An image state outside a dielectric in a pressing field

The image charge is 0.5, and its plane lies β = 3 behind the wall, so v = 0.125/(z + 3). In atomic units H = −½ d²/dz² + V on the continuum z > 0, with a hard wall at 0 and V = −v + 0.002z. Enclose E, the lowest level.

Bounds are rounded outwards (lower ones down, upper ones up), and coefficients so as to lower each tangent and raise the parabola; even an exact value may get a small safety margin. Gaps and percentages come from the printed numbers.

Near 0, v ≈ 1/24 − (1/72)z, and far out v ≈ 0.125/z − 0.375/z². Since V ≥ −0.125/z, the Coulomb level with no nodes, n = 1, gives E ≥ −0.125²/(2·1²) = −1/128. V is convex in 1/z, so it lies above its tangent at z = 6.7, 0.02281 − 0.1495/z. Hence E ≥ 0.02281 − 0.1495²/(2·1²) ≥ 0.01163. V is concave in z², so it lies below the parabola −0.00429 + 0.0001474z² that touches at z = 9.5. Its frequency is ω = √0.0002948, so E ≤ −0.00429 + 1.5ω ≤ 0.02147.

The positive function ψ = z (z + 21)^(9.66) exp(−0.485z) has
  Hψ/ψ = V − 0.1176125 + 0.025/z + 5.1451/(z + 21) − 41.8278/(z + 21)².
Interval arithmetic shows that this exceeds 0.0175 everywhere, so by Barta's theorem E does too.
Some values, each from the unrounded v:
z | z·v | V | tangent | parabola | Hψ/ψ
0.3 | 0.0114 | −0.0373 | −0.476 | −0.00428 | 0.0778
0.9 | 0.0288 | −0.0303 | −0.143 | −0.00417 | 0.0276
2 | 0.0500 | −0.0210 | −0.0519 | −0.00370 | 0.0185
4 | 0.0714 | −0.00986 | −0.0146 | −0.00193 | 0.0177
6 | 0.0833 | −0.00189 | −0.00211 | 0.00102 | 0.0178
9 | 0.0938 | 0.00758 | 0.00620 | 0.00765 | 0.0178
10 | 0.0962 | 0.0104 | 0.00786 | 0.0105 | 0.0177
20 | 0.109 | 0.0346 | 0.0153 | 0.0547 | 0.0188
40 | 0.116 | 0.0771 | 0.0191 | 0.232 | 0.0332

Temple's E ≥ ⟨H⟩ − variance/(ρ − ⟨H⟩) needs a floor ρ under all but one level. The tangent at z = 12, with n = 2, gives 0.04633 − 0.3681²/(2·2²) ≥ 0.02939. Counting nodes in a staircase below V gives ρ = 0.0429. The trial φ = z (1 + 0.23z)exp(−0.23z) has Hφ = z (0.07935 − 0.0060835z)exp(−0.23z) + Vφ, so ⟨H⟩ ≈ 0.01134 − 0.01175 + 0.01863 = 0.01822, the first term being kinetic, with variance 1.42e-5. Subtracting 1.42e-5/0.0247 gives E ≥ 0.01764.

Lehmann's and Ritz's bounds from z (1 + αz)exp(−αz), with a geometric sequence of α chosen afresh in each row. The moments (uncertified) are Ritz's, and the variance is that of the mixture with the highest Temple bound. Gaps are relative to the last ⟨v⟩.
functions | first α | ratio | ⟨z⟩ | ⟨v⟩ | variance | lower | upper | gap/⟨v⟩ | seconds, given the α
1 | 0.23 | – | 9.32 | 0.0117 | 1.4e-5 | 0.01764 | 0.01823 | 0.049 | 0.008
2 | 0.28 | 1.2 | 8.79 | 0.0121 | 2.3e-6 | 0.017827 | 0.017921 | 0.0078 | 0.009
3 | 0.2 | 1.2 | 8.70 | 0.0121 | 3.6e-6 | 0.017861 | 0.017891 | 0.0025 | 0.01
5 | 0.2 | 1.2 | 8.65 | 0.0121 | 2.6e-7 | 0.0178698 | 0.0178721 | 1.9e-4 | 0.01
8 | 0.2 | 1.2 | 8.65 | 0.0121 | 4.3e-9 | 0.017871614 | 0.017871686 | 6.0e-6 | 0.02
12 | 0.1 | 1.2 | 8.65 | 0.0121 | 2.6e-11 | 0.01787167189 | 0.01787167284 | 7.9e-8 | 0.03

So 0.01787167189 ≤ E ≤ 0.01787167284. Half of the variance comes from z < 19 with one function, and from z < 16 with 12. Relative to ⟨v⟩, the earlier lower bounds fall short of the best upper one by 212% (Coulomb), 52% (tangent) and 3.1% (Barta).

Varying β:
β | tangent | parabola | lower | upper
1.05 | 0.00813 | 0.01946 | 0.014113 | 0.014115
2.1 | 0.01028 | 0.02064 | 0.016480 | 0.016481
3 | 0.01163 | 0.02147 | 0.017871 | 0.017872
4.2 | 0.01302 | 0.02236 | 0.019247 | 0.019248
8.4 | 0.016 | 0.02447 | 0.022088 | 0.022089